Rydberg blockade on a line of 23, at detuning Δ = 2

23 atoms are numbered along a line, and atoms up to three places apart are blockaded. No such pair may be doubly excited. In units of half the Rabi frequency, H = −Σ σˣᵢ − Δk on the allowed configurations, where k counts excited atoms and Δ = 2. Bound the lowest energy E₀.

Bounds, including those on Hψ/ψ, ⟨k⟩ and the cliques' levels, are rounded outwards (lower ones down, upper ones up). Widths come from the printed bounds.

Keeping the blockade only inside the cliques {1,2,3,4}, {5,6,7,8}, {9,10,11,12}, {13,14,15,16}, {17,18,19}, {20,21,22,23} enlarges the space, which can only lower the energy. Each clique is then a superatom whose drive grows as √size, with lowest level −(2 + √(4 + 4×4))/2 > −3.237 and −(2 + √(4 + 4×3))/2 = −3, so E₀ ≥ −5×3.237 − 3 = −19.185.

Off-diagonal elements are ≤ 0, so E₀ ≥ min Hψ/ψ for any ψ > 0 (Barta). The N(k) configurations with k excitations leave at most F(k) atoms free to be excited. Take ψ = 0.83ᵏ. Then Hψ/ψ (last column) is lowest for an excited set that leaves the most free:
k | N | such a set | its free atoms | F | −k/0.83 − 2k − 0.83F ≥
0 | 1 | {} | {1…23} | 23 | −19.09
1 | 23 | {1} | {5…23} | 19 | −18.98
2 | 190 | {1,5} | {9…23} | 15 | −18.86
3 | 680 | {1,5,9} | {13…23} | 11 | −18.75
4 | 1001 | {1,5,9,13} | {17…23} | 7 | −18.63
5 | 462 | {1,5,9,13,17} | {21,22,23} | 3 | −18.52
6 | 28 | {1,5,9,13,17,21} | {} | 0 | −19.23
So this ψ gives E₀ ≥ −19.23. From above, ψ = 0.85ᵏ weights the rows by N×0.7225ᵏ ≈ 1, 16.6, 99.2, 256, 273, 91.0, 3.98. The unrounded weights give ⟨k⟩ ≥ 3.446, so E₀ ≤ −(2 + 2/0.85)⟨k⟩ ≤ −15.00.

Now let ψ be any function of k. Barta gives E₀ ≥ −18.7 if every ratio r(k) = ψ(k+1)/ψ(k) has F(k)r(k) ≤ 18.7 − 2k − k/r(k−1). Rounding each down:
  r(0) = 18.7/23 → 0.813
  r(1) = (18.7 − 2 − 1/0.813)/19 → 0.8142
  r(2) = (18.7 − 4 − 2/0.8142)/15 → 0.8162
  r(3) = (18.7 − 6 − 3/0.8162)/11 → 0.8204
  r(4) = (18.7 − 8 − 4/0.8204)/7 → 0.832
  r(5) = (18.7 − 10 − 5/0.832)/3 → 0.8967
and finally 18.7 − 12 − 6/0.8967 ≈ 0.0088 ≥ 0. This is a tridiagonal eigenproblem with squared off-diagonals (k+1)F(k) = 23, 38, 45, 44, 35, 18. Rayleigh's upper bound replaces F(k) by its mean (k+1)N(k+1)/N(k), giving 23, 2²×190/23 ≈ 33.0, 3²×680/190 ≈ 32.2, 4²×1001/680 ≈ 23.6, 5²×462/1001 ≈ 11.5, 6²×28/462 ≈ 2.18.

Or each excited atom brings its own factor:
atoms | neighbours | factor | true occupation ≈
1, 23 | 1: {2,3,4} | 0.89 | 0.68
2, 22 | 2: {1,3,4,5} | 0.89 | 0.09
3, 21 | 3: {1,2,4,5,6} | 0.89 | 0.02
4, 20 | 4: {1,2,3,5,6,7} | 0.57 | 0.01
5, 19 | 5: {2,3,4,6,7,8} | 0.89 | 0.44
6, 18 | 6: {3,4,5,7,8,9} | 0.89 | 0.21
7, 17 | 7: {4,5,6,8,9,10} | 0.89 | 0.06
8, 16 | 8: {5,6,7,9,10,11} | 0.57 | 0.02
9, 15 | 9: {6,7,8,10,11,12} | 0.89 | 0.26
10, 14 | 10: {7,8,9,11,12,13} | 0.89 | 0.29
11, 13 | 11: {8,9,10,12,13,14} | 0.89 | 0.13
12 | 12: {9,10,11,13,14,15} | 0.57 | 0.02
Of the 2385 configurations, none is worse than the first of these three:
  none excited, all free: −18×0.89 − 5×0.57 ≥ −18.870
  {4,8,12,16,20} excited, none free: −10 − 5/0.57 ≥ −18.772
  {1} excited, {5…23} free: −2 − 1/0.89 − 15×0.89 − 4×0.57 ≥ −18.754
So E₀ ≥ −18.870, against −19.23 with one factor.

Barta's and Rayleigh's bounds, each optimized separately, with parameters counted after symmetry and widths relative to the 3.9937 that driving provably gains below −12:
  ψ(k), from the two tridiagonal eigenvalues (6 parameters): [−18.6987, −15.1191], 90%
  a factor per excited atom (12 parameters): [−18.7791, −15.7828], 75%
  × a function of k (17 parameters): [−17.9923, −15.8099], 55%
  × a factor per free atom (28 parameters, 0.3 s): [−16.6059, −15.9582], 16%
  × pair factors at distance 2 in the blockade graph (45 parameters, 0.9 s): [−16.2019, −15.9737], 5.7%
  eigenvector (all 2385 configurations): [−15.9938, −15.9937]

Eigenvectors also give E₀ ≥ −14.9277 at Δ = 1.75 and −17.1367 at 2.25. By concavity in Δ, the ground state's ⟨k⟩ lies between 4(15.9937 − 14.9277) = 4.264 and 4(17.1367 − 15.9937) = 4.572.